The inverse-distance sum at N in cyanogen from energy bounds alone

Cyanogen, NCCN, is linear, in the order N–C–C–N along z. It has N–C = 1.16 Å and C–C = 1.39 Å. Ĥ is the Coulomb Hamiltonian of 8 electrons (18 more are frozen) in 9 orbitals: 1πu⁴ 1πg⁴ of Hartree–Fock (RHF) in cc-pVDZ, and the lowest 5 of the 7 virtual combinations closest to the STO-3G space. Its rounded integrals define a finite-basis problem, not the continuum one. Energies are in mEh, with totals counted from E(RHF) = −184.603 Eh. The Fock levels are 1πu −595 (61% on C), 1πg −494 (64% on N), 2πu 141 (61% on N), 2πg 394 (64% on C) and 5σu 413 (87% on C). Percentages are uncertified weights of orbitals on sets of like atoms and, below, of vectors in excitations i → a of the RHF determinant (only the largest are listed).

ψ is the lowest of 780 ¹Ag states (in D₂h), and A is the inverse-distance sum at N, Σ1/r over the active electrons, with r measured from the N nucleus, averaged over the 2 such atoms (in a₀⁻¹). Operators are projected on these states. Enclose ⟨A⟩ in ψ from the concavity of the lowest energy of Ĥ + λA, using a sharp floor under the second level and these trial states, found anew at each λ in fixed orbitals: configuration interaction with at most a given number of unpaired electrons, the seniority. Bounds are rounded outwards. Widths are taken from the printed bounds; other table entries, intermediate steps and diagnostics use unrounded values.

As exceptions, the worked example's bounds on ⟨A⟩, its δ and each λ* come from the printed numbers. The Ritz bound U is rounded up, and Temple's L down.

Shell by shell, RHF gives 4×0.3899 (1πu) + 4×0.4502 (1πg) ≈ 3.360. A's spectrum lies between A₋ = 2.43 and A₊ = 4.65. With ψ as a trial state, the lowest ¹Ag level of Ĥ + λ(A − 3.36) obeys E₀(λ) ≤ E₀(0) + λ(⟨A⟩ − 3.36). So ⟨A⟩ is enclosed by a Ritz bound U ≥ E₀(0) and Temple's L = E − σ²/(β − E) ≤ E₀(±λ), where E and σ are a trial state's mean energy and spread. β is the second level (at λ = 0, 75% 1πu → 2πu) rounded down, and is proved by an untimed Cholesky factorization after lifting the lowest state. λ is in mEh per a₀⁻¹.

Seniority 6 (766 functions) has U = −161.9. At λ = 500, L = −179.90 − 63.969²/(249 + 179.90) ≈ −189.5, so ⟨A⟩ ≥ 3.36 + (−189.5 + 161.9)/500 ≈ 3.30. At λ = −500, L = −193.42 − 66.738²/(171 + 193.42) ≈ −205.7, so ⟨A⟩ ≤ 3.36 + (−161.9 + 205.7)/500 ≈ 3.45.
λ | E | σ | β | L | ⟨A⟩
−2000 | −600.5 | 81.5 | −322 | −624.3 | ≤ 3.60
−1000 | −276.1 | 47.1 | 59 | −282.8 | ≤ 3.49
−500 | −193.4 | 66.7 | 171 | −205.7 | ≤ 3.45
−200 | −168.5 | 73.9 | 214 | −182.8 | ≤ 3.47
0 | −161.9 | 74.9 | 233 | −176.2 | –
200 | −163.3 | 72.7 | 245 | −176.3 | ≥ 3.28
500 | −179.9 | 64.0 | 249 | −189.5 | ≥ 3.30
1000 | −244.4 | 42.2 | 220 | −248.3 | ≥ 3.27
2000 | −500.8 | 55.0 | 38 | −506.4 | ≥ 3.18

Summed over excited states, the uncertified curvature −E₀″(0) is χ = 2×0.257²/775 (36% 1πg → 2πg) + 2×0.0427²/872 (18% 1πu 1πg → 2πu 2πg) + … ≈ 0.000193. If the uncertainty δ = U − L(0) = 14.3 and χ stayed constant, ±λ would give a width of 2δ/λ + χλ, which is least, 0.15, at λ* = √(28.6/0.000193) ≈ 380. Of the actual 0.15, rounding aside, about 68% comes from curvature, 25% from the errors of L and the rest from the error of U.

For each trial space, trying round λ in a range set by λ*, the excitation gap and A's spread, and with the width in units of 0.0127, the distance from RHF's 3.3604 to the uncertified true 3.3731:
trial | dimension | ms each | δ | λ* | best λ tried | lower | upper | width
RHF | 1 | <0.1 | 930 | 3100 | 1000, −500 | A₋ | A₊ | 170
seniority 0 | 126 | 0.5 | 620 | 2500 | 1000, −500 | A₋ | A₊ | 170
seniority 2 | 266 | 2 | 610 | 2500 | ±2000 | 3.04 | 3.95 | 72
seniority 4 | 706 | 20 | 14 | 380 | 500, −200 | 3.27 | 3.49 | 17
seniority 6 | 766 | 26 | 14 | 380 | ±500 | 3.30 | 3.45 | 12

Of the uncertified shift, 0.0127, changes of occupation (chiefly 1πu −0.110, 1πg −0.155, 2πu +0.171 and 2πg +0.093) supply 0.0130. The other −0.0003 is off-diagonal, A_pq times the density matrix, with its largest terms from 1πg–2πg (4×0.130×(−0.00295) ≈ −0.0015) and 1πu–2πu (4×0.136×0.00239 ≈ 0.0013).

Varying N–C, with new orbitals, seniority 6 gives:
N–C | RHF value | β − U | δ | λ | lower | upper
1.16 Å | 3.36 | 395 | 14 | ±500 | 3.30 | 3.45
1.30 Å | 3.217 | 300 | 25 | ±500 | 3.15 | 3.34
1.40 Å | 3.143 | 219 | 40 | ±500 | 3.05 | 3.29